Foreseeing from small pieces where a 2-RDM bound needs help: 10 electrons in 8 orbitals of the cation [C+]1=NO1

The cation CNO⁺ (SMILES [C+]1=NO1). Bond lengths in Å: C–N 1.37; N–O 1.22. We keep 10 electrons in 8 localized RHF/6-31G* orbitals, and freeze the other 10. Filled in the mean field: 1 = sp(O), 2 = σ(C–N), 3 = sp(N), 4 = π(N–O), 5 = sp(C). Empty: 6 = π*(N–O), 7 = p(C), 8 = σ*(C–N).

H = Σ h_pq E_pq + ½ Σ (pq|rs)(E_pq E_rs − δ_qr E_ps), where E_pq = a_p†a_q + b_p†b_q, and a and b annihilate up and down electrons. Our bounds are for this finite model, defined by these rounded integrals, with h_pq = h_qp, (pq|rs) = (qp|rs) = (rs|pq) and all others zero. Repulsion integrals under 12 were replaced by their mean field. All energies are in millihartree.
h11 = −5231, h22 = −5502, h33 = −4909, h44 = −5200, h55 = −4114, h66 = −4879, h77 = −4219, h88 = −4341, h12 = 96, h13 = −14, h15 = −2, h23 = −145, h25 = −137, h28 = 214, h35 = 1, h38 = 110, h46 = −39, h47 = 181, h58 = −222, h67 = −77
(11|11) = 933, (11|22) = 334, (11|33) = 308, (11|44) = 598, (11|55) = 274, (11|66) = 460, (11|77) = 363, (11|88) = 319, (22|22) = 791, (22|33) = 542, (22|44) = 459, (22|55) = 421, (22|66) = 554, (22|77) = 464, (22|88) = 651, (33|33) = 809, (33|44) = 409, (33|55) = 257, (33|66) = 613, (33|77) = 299, (33|88) = 474, (44|44) = 601, (44|55) = 332, (44|66) = 523, (44|77) = 417, (44|88) = 422, (55|55) = 667, (55|66) = 292, (55|77) = 560, (55|88) = 502, (66|66) = 637, (66|77) = 358, (66|88) = 477, (77|77) = 584, (77|88) = 505, (88|88) = 624
(14|14) = 60, (16|16) = 36, (17|17) = 17, (23|23) = 35, (24|24) = 19, (25|25) = 18, (26|26) = 32, (27|27) = 16, (28|28) = 161, (34|34) = 19, (36|36) = 88, (38|38) = 40, (46|46) = 138, (47|47) = 65, (57|57) = 98, (58|58) = 61, (67|67) = 24, (68|68) = 18, (78|78) = 28
(11|12) = 21, (11|23) = −15, (11|46) = −173, (11|47) = −125, (11|67) = 85, (22|12) = −29, (22|23) = 32, (22|25) = 18, (22|28) = −72, (22|38) = −50, (22|46) = 98, (22|47) = 24, (22|58) = 73, (22|67) = −26, (33|28) = −157, (33|38) = 45, (33|46) = 141, (33|47) = −35, (33|58) = 48, (33|67) = −43, (44|28) = −28, (44|46) = −75, (44|47) = −76, (44|58) = 20, (44|67) = 41, (55|28) = 113, (55|38) = −40, (55|47) = 81, (55|58) = −39, (55|67) = −19, (66|23) = 14, (66|28) = −123, (66|46) = 70, (66|47) = −61, (66|58) = 41, (77|25) = 13, (77|28) = 93, (77|38) = −36, (77|46) = −29, (77|47) = 64, (88|12) = −20, (88|25) = 12, (88|38) = −38, (88|46) = 62, (88|47) = 43, (88|58) = 36, (88|67) = −27
(14|16) = −45, (14|17) = −31, (16|17) = 24, (23|28) = −24, (23|38) = −29, (23|46) = 14, (24|26) = 22, (24|36) = 18, (24|57) = 14, (24|68) = −14, (24|78) = 14, (25|28) = 22, (25|58) = 27, (26|34) = 12, (26|36) = 28, (26|68) = −22, (27|57) = 18, (27|78) = 20, (28|38) = −14, (28|46) = −62, (28|47) = 44, (34|36) = 39, (36|37) = −16, (36|68) = −16, (38|47) = −16, (45|57) = 26, (46|47) = 35, (46|58) = 21, (46|67) = −51, (47|67) = −25, (57|78) = 22

We want to raise a lower bound on the energy E of the lowest singlet. In a large molecule, trying every condition would be too slow. Can small pieces of it, as in the method of increments, tell us which to add? The variational 2-RDM (two-electron reduced density matrix) lower bound, or bootstrap, is a semidefinite program. Its unknowns are the one- and two-body moments (expectation values), and it minimizes ⟨H⟩ under conditions that the true state meets. The moments that it finds, the minimizer, need not be those of any state. They can be taken real, and averaged over spin rotations and the changes of orbitals' signs that leave H unchanged. We start with the sum rules ⟨N⟩ = 10, ⟨E_pq N⟩ = 10⟨E_pq⟩ and ⟨S²⟩ = 0, and with ⟨O†O⟩ ≥ 0 for every O that removes two electrons (the P condition), adds two (Q) or moves one (G). At each step we try several further conditions, and keep the cheapest that gains at least nine tenths as much as the best.

For orbital 1, say, α1 = a1†a1, β1 = b1†b1, α1′ = 1 − α1, n1 = E11, m1 = 2 − n1, S1 is its spin, and z1, s1 and d1 project on zero, single and double occupation. A configuration lists the number of electrons in each orbital. The upper bound comes from a truncated configuration-interaction (CI) trial state, here multireference CISD (up to two electrons moved from 22222000, 22220020 or 22202200), at −30760.443. Its main configurations, with their weights rounded down, are 22222000 92.2%, 22220020 2.4%, 22202200 1.6%, 22022200 0.71%, 20222002 0.56%, 22202110 0.48%. We build several such states with the help of full CI, which is affordable here, and pick one with a small error. Full CI also guides the search, by showing how much is left to gain. Numbers are computed in floating point unless they are called proved. Proved bounds are rounded outwards. Unproved energies and gains can be off by 1 in their last digit, as we round them so that they add up. Working uses the printed numbers, an expectation value given without working uses the unrounded moments, and a 0 may be a small number rounded.

We group each empty orbital with the filled one with which it has the largest exchange integral (pq|pq), which gives {1}, {2,8}, {3}, {4,6} and {5,7}. A piece is a few of these groups, with the other orbitals frozen at their mean-field occupations. P, Q and G are exact for two electrons or two holes, so the error starts with pairs of groups. We compare them with the lowest singlet of each such piece that has two to four empty orbitals.
piece | filled orbitals | largest integral that excites both | gap
{2,4,6,8} | σ(C–N) and π(N–O) | (28|46) = −62 | 1.627
{2,5,7,8} | σ(C–N) and sp(C) | (27|57) = 18 | 1.358
{4,5,6,7} | π(N–O) and sp(C) | none | 1.492
If these errors simply added, the whole bound's would be 4.477.

Step 1. P, Q and G give −30783.242, which leaves a gap of 22.799. We show a few of the moments, rounded, in units of 10⁻³. We mostly pick ones that differ a lot from the trial state's, or that a test below depends on.
moment | meaning | trial state | minimizer
n6 | electrons in π*(N–O) | 67 | 119
m4m5 | holes in π(N–O) times holes in sp(C) | 4 | 80
m5n7 | holes in sp(C) times electrons in p(C) | 102 | 155
n6n7 | electrons in π*(N–O) times electrons in p(C) | 10 | 100
S5·S6 | spin correlation of sp(C) and π*(N–O) | 0 | −22
E74 | an electron from π(N–O) to p(C) | 9 | 42
E82² | a pair from σ(C–N) to σ*(C–N) | −153 | −193
Against the trial state, the minimizer changes the terms of H that move no electrons by +37.09. Among the others, it saves most on moving an electron from π(N–O) to p(C) (−7.87), then a pair from σ(C–N) to σ*(C–N) (−6.57), then a pair from π(N–O) to p(C) (−5.95).
With K = n6 + n7 + n8 electrons excited, ⟨K(K − 1)⟩/⟨K⟩ would be 1 for double excitations alone. It is 1.07 in the trial state and 2.33 in the minimizer, whose excitations come in larger bunches.

To find the numbered tests, we scan thousands of simple inequalities at the minimizer, and pick a few that it breaks, favouring short ones with a large estimated gain.

(1) An odd number of electrons in sp(C), π*(N–O) and p(C) leaves a net spin. With Y = m5 + n6 − n7 − 1 and T = S5 + S6 + S7, Y + 2Tz is odd, so its square is at least 1, and averaging over rotations gives 3Y² + 4T² ≥ 3.
⟨Y²⟩ = ⟨1 − m5 − n6 + 3 n7 + 2 z5 + 2 d6 + 2 d7 + 2 m5n6 − 2 m5n7 − 2 n6n7⟩ = 1000 − 99 − 119 + 3(91) + 2(36) + 2(33) + 2(39) + 2(84) − 2(155) − 2(100) = 929
⟨T²⟩ = ⟨¾ s5 + ¾ s6 + ¾ s7 + 2 S5·S6 + 2 S5·S7 + 2 S6·S7⟩ = ¾(26) + ¾(53) + ¾(13) + 2(−22) + 2(4) + 2(−10) = 13
⟨3Y² + 4T² − 3⟩ = 3(929) + 4(13) − 3000 = −161, which is impossible. The trial state gives 91.

Erdahl's T2 condition is ⟨O†O + OO†⟩ ≥ 0 for any sum O of products of a creator followed by two annihilators. The three-body terms cancel.
(2) This tests the amplitude for moving a pair from π(N–O) to π*(N–O) with the T2 operators u = b5†a4a6, v = b4†a5a6 and w = b6†a4a5, writing (u,v) for ⟨u†v + vu†⟩.
(u,u) = ⟨α4β5′α6 + α4′β5α6′⟩ = ⟨½ m4 − ¼ m4m5 − ¼ m4n6 + ¼ m5n6 + ⅓ S4·S5 + ⅓ S4·S6 + ⅓ S5·S6⟩ = ½(78) − ¼(80) − ¼(138) + ¼(84) + ⅓(1) + ⅓(−5) + ⅓(−22) ≈ −3.2, which is already impossible
(v,v) = ⟨β4′α5α6 + β4α5′α6′⟩ = ⟨½ m5 − ¼ m4m5 + ¼ m4n6 − ¼ m5n6 + ⅓ S4·S5 + ⅓ S4·S6 + ⅓ S5·S6⟩ = ½(99) − ¼(80) + ¼(138) − ¼(84) + ⅓(1) + ⅓(−5) + ⅓(−22) ≈ 34
(w,w) = ⟨α4α5β6′ + α4′α5′β6⟩ = ⟨1 − ½ m4 − ½ m5 − ½ n6 + ¼ m4m5 + ¼ m4n6 + ¼ m5n6 + ⅓ S4·S5 + ⅓ S4·S6 + ⅓ S5·S6⟩ = 1000 − ½(78) − ½(99) − ½(119) + ¼(80) + ¼(138) + ¼(84) + ⅓(1) + ⅓(−5) + ⅓(−22) ≈ 919
(u,v) = ⟨−a5†b5†b4a4⟩ = ⟨−½ E54²⟩ = −½(25) = −12.5
(u,w) = ⟨−a6†b6†b5a5⟩ = ⟨−½ E65²⟩ = −½(28) = −14
(v,w) = ⟨a6†b6†b4a4⟩ = ⟨½ E64²⟩ = ½(−285) = −142.5
For O = 9u + 5v + w, (O,O) = 81(−3.2) + 25(34) + 919 + 90(−12.5) + 18(−14) + 10(−142.5) ≈ −1292, which is impossible. The trial state gives 665.

T1 is like T2, but for products of three annihilators. Braces limit O to some orbitals. Doublet or quartet limits O to that spin. We can ask that a few orbitals have a positive reduced density matrix, with only the electron numbers and spins that the other orbitals can complete. Its higher moments are new unknowns, shared with any other condition on those orbitals.
A condition's cost is its number of Lagrange multipliers: one for an equation or inequality, and r(r + 1)/2 for each spin block with r rows, which makes 6304 for P, Q and G. Its gain is the rise in the bound when we add it and solve again. Its gain in its piece is defined in the same way, for the piece made of its own orbitals, with the conditions kept so far that lie there.
condition | cost | gain in its piece | gain
T1 on {2,4,6,8} | 220 | 1.417 | 0.054
T1 on {2,5,7,8} | 220 | 1.325 | 1.992
quartet T2 on {2,4,6,8} | 300 | 1.417 | 0.433
quartet T2 on {4,5,6,7} | 300 | 1.462 | 3.603
density matrix of {2,5,7,8} | 902 | 1.358 | 4.789
density matrix of {4,5,6,7} | 902 | 1.492 | 6.856
We keep the density matrix of {4,5,6,7}, and the gap falls to 15.943.

Step 2. The unit is now 10⁻⁴.
moment | meaning | trial state | minimizer
d8 | σ*(C–N) doubly occupied | 83 | 154
m5n8 | holes in sp(C) times electrons in σ*(C–N) | 79 | 547
n6n8 | electrons in π*(N–O) times electrons in σ*(C–N) | 78 | 546
E82² | a pair from σ(C–N) to σ*(C–N) | −1526 | −1937
E82E38 | electrons from σ(C–N) to σ*(C–N) and from σ*(C–N) to sp(N) | −64 | −107
⟨K(K − 1)⟩/⟨K⟩ is 2.05, against 1.07 in the trial state.

The negative eigenvalues of the whole T1 matrix, over spin orbitals, add up to −3131 in those units, with most weight on products of the orbitals 578 (10%), 258 (8%), 458 (6%) and 267 (4%). Those of T2 add up to −18194, led by 4†28 (2%), 8†67 (2%), 7†28 (2%) and 2†57 (2%).

(3) This tests the amplitude for moving an electron from σ(C–N) to sp(C) with the T2 operators u = b8†a2a8, v = b8†a3a8 and w = b8†a5a8.
(u,u) = ⟨α2α8β8′ + α2′α8′β8⟩ = ⟨½ n8 − d8 + ⅔ S2·S8⟩ = ½(384) − 154 + ⅔(−63) = −4, which is already impossible
(v,v) = ⟨α3α8β8′ + α3′α8′β8⟩ = ⟨½ n8 − d8 + ⅔ S3·S8⟩ = ½(384) − 154 + ⅔(−14) ≈ 28.7
(w,w) = ⟨α5α8β8′ + α5′α8′β8⟩ = ⟨½ n8 − d8 + ⅔ S5·S8⟩ = ½(384) − 154 + ⅔(−14) ≈ 28.7
(u,v) = ⟨a3†a2α8 − a3†a2β8⟩ = ⟨−⅙ E32n8 − ⅓ E82E38⟩ = −⅙(99) − ⅓(−107) ≈ 19.2
(u,w) = ⟨a5†a2α8 − a5†a2β8⟩ = ⟨−⅙ E52n8 − ⅓ E82E58⟩ = −⅙(36) − ⅓(−88) ≈ 23.3
(v,w) = ⟨a5†a3α8 − a5†a3β8⟩ = ⟨−⅙ E53n8 − ⅓ E83E58⟩ = −⅙(19) − ⅓(−24) ≈ 4.8
For O = 3u − v − w, (O,O) = 9(−4) + 28.7 + 28.7 − 6(19.2) − 6(23.3) + 2(4.8) = −224, which is impossible. The trial state gives 44.

(4) An odd number of electrons in σ(C–N), sp(C) and σ*(C–N) leaves a net spin. With Y = m2 + m5 − n8 − 1 and T = S2 + S5 + S8, Y + 2Tz is odd, so 3Y² + 4T² ≥ 3.
⟨Y²⟩ = ⟨1 − m2 − m5 + 3 n8 + 2 z2 + 2 z5 + 2 d8 + 2 m2m5 − 2 m2n8 − 2 m5n8⟩ = 10000 − 353 − 774 + 3(384) + 2(117) + 2(349) + 2(154) + 2(405) − 2(601) − 2(547) = 9779
⟨T²⟩ = ⟨¾ s2 + ¾ s5 + ¾ s8 + 2 S2·S5 + 2 S2·S8 + 2 S5·S8⟩ = ¾(120) + ¾(75) + ¾(77) + 2(6) + 2(−63) + 2(−14) = 62
⟨3Y² + 4T² − 3⟩ = 3(9779) + 4(62) − 30000 = −415, which is impossible. The trial state gives 214.

condition | cost | gain in its piece | gain
T1 on {2,4,6,8} | 220 | 1.417 | 0.038
T1 on {2,5,7,8} | 220 | 1.325 | 2.041
quartet T2 on {2,4,6,8} | 300 | 1.417 | 0.445
quartet T2 on {4,5,6,7} | 300 | 0.000 | 0.000
T1 on {1,4,5,6,7} | 875 | 0.005 | 0.000
density matrix of {2,5,7,8} | 902 | 1.358 | 4.606
quartet T2 on {1,4,5,6,7} | 1275 | 0.000 | 0.001
The last addition has cut the gain of quartet T2 on {4,5,6,7} from 3.603 to 0.000. We keep the density matrix of {2,5,7,8}, and the gap falls to 11.337.

Step 3.
moment | meaning | trial state | minimizer
m2n6 | holes in σ(C–N) times electrons in π*(N–O) | 83 | 432
m3n8 | holes in sp(N) times electrons in σ*(C–N) | 29 | 239
n6n8 | electrons in π*(N–O) times electrons in σ*(C–N) | 78 | 522
E82² | a pair from σ(C–N) to σ*(C–N) | −1526 | −1793
E82E74 | electrons from σ(C–N) to σ*(C–N) and from π(N–O) to p(C) | −911 | −1222
⟨K(K − 1)⟩/⟨K⟩ is 1.80, against 1.07 in the trial state.

T2′ extends T2 by letting each of its two squares add its own single annihilators, on any of the same orbitals, to O.
From here on, if no candidate gains much, we also try T2′ on one or two pieces of three groups, which we pick by an estimate on the whole molecule.
condition | cost | gain in its piece | gain
T1 on {2,5,7,8} | 220 | 0.000 | 0.000
quartet T2 on {2,4,6,8} | 300 | 1.417 | 0.051
T1 on {2,3,5,7,8} | 875 | 0.000 | 0.789
quartet T2 on {1,4,5,6,7} | 1275 | 0.000 | 0.000
T2′ on {2,3,4,6,8} | 10455 | 2.633 | 2.354
T2′ on {2,4,5,6,7,8} | 30201 | 4.155 | 4.823
We keep T2′ on {2,4,5,6,7,8}, and the gap falls to 6.514.

Step 4.
moment | meaning | trial state | minimizer
m3 | holes in sp(N) | 179 | 279
n6 | electrons in π*(N–O) | 669 | 803
m2n8 | holes in σ(C–N) times electrons in σ*(C–N) | 332 | 409
E21 | an electron from sp(O) to σ(C–N) | −10 | −25
E82² | a pair from σ(C–N) to σ*(C–N) | −1526 | −1656
Against the trial state, the minimizer changes the terms of H that move no electrons by +13.51. Among the others, it saves most on moving a pair from σ(C–N) to σ*(C–N) (−2.11), then two electrons from sp(N) and π(N–O) to p(C) and σ*(C–N) (−2.02), then an electron from σ(C–N) to σ*(C–N) (−1.41).
⟨K(K − 1)⟩/⟨K⟩ is 1.35, against 1.07 in the trial state.

The negative eigenvalues of T1 add up to −368, led by 578 (15%), 366 (8%), 238 (8%) and 278 (7%). Those of T2 add up to −2573, led by 4†28 (4%), 3†28 (3%), 3†38 (3%) and 3†57 (2%).

(5) This tests the amplitude for moving an electron from sp(O) to σ(C–N) with the T2′ operators u = a1†a2a8, v = α1′a8 and w = β1′a8.
(u,u) = ⟨α1′α2α8 + α1α2′α8′⟩ = ⟨½ m2 − ¼ m1m2 + ¼ m1n8 − ¼ m2n8 − ⅓ S1·S2 − ⅓ S1·S8 + ⅓ S2·S8⟩ = ½(259) − ¼(23) + ¼(8) − ¼(409) − ⅓(−1) − ⅓(1) + ⅓(−64) ≈ 2.2
(v,v) = ⟨α1′α8 + α1′α8′⟩ = ⟨½ m1⟩ = ½(32) = 16
(w,w) = ⟨β1′α8 + β1′α8′⟩ = ⟨½ m1⟩ = ½(32) = 16
(u,v) = ⟨a2†a1 − a2†a1α8⟩ = ⟨½ E21 − ⅙ E21n8 + ⅙ E81E28⟩ = ½(−25) − ⅙(−12) + ⅙(14) ≈ −8.2
(u,w) = ⟨a2†a1β1′⟩ = ⟨½ E21m1⟩ = ½(−1) = −0.5
(v,w) = ⟨α1′β1′⟩ = ⟨z1⟩ = 14
For O = u + v − w, (O,O) = 2.2 + 16 + 16 + 2(−8.2) − 2(−0.5) − 2(14) = −9.2, which is impossible. The trial state gives 5.1.

condition | cost | gain in its piece | gain
T1 on {4,5,6,7} | 220 | 0.000 | 0.000
quartet T2 on {2,5,7,8} | 300 | 0.000 | 0.000
T1 on {2,3,4,6,8} | 875 | 1.984 | 0.003
T1 on {2,3,5,7,8} | 875 | 0.000 | 0.062
density matrix of {2,4,6,8} | 902 | 1.627 | 0.002
T2′ on {2,3,4,6,8} | 10455 | 2.633 | 0.962
T2′ on {3,4,5,6,7} | 10455 | 0.025 | 0.001
We keep T2′ on {2,3,4,6,8}, and the gap falls to 5.552.

In one more step we solve with 8 conditions, but the one that we would keep narrows the gap by only 2%. We stop without it.

At three of the four steps, a condition with the largest gain in its piece also gained most in the whole. These four additions cost 42460. Leaving out each addition in turn would lose 0.298, 0.070, 3.431 and 0.962. For comparison, P, Q and G would leave 9.422 with all of T1 at a cost of 15792, or 2.025 with all of T2′ at a cost of 164856.

For the conditions that we kept, the Lagrange multipliers write H as a constant plus terms with nonnegative expectation values (a sum-of-squares certificate, too long to print). Rounding them and the trial state, checking in exact arithmetic and rounding the result outwards proves −30765.995 ≤ E ≤ −30760.442.
Evaluating the certificate in the trial state shows where the remaining gap is, rounded so as to add up: 0.209 in P, 0.744 in Q, 1.919 in G, 0.299 in the density matrix of {4,5,6,7}, 0.123 in the density matrix of {2,5,7,8}, 1.740 in T2′ on {2,4,5,6,7,8} and 0.518 in T2′ on {2,3,4,6,8}. Full CI gives −30761.766, so 1.323 of the gap is the trial state's own error.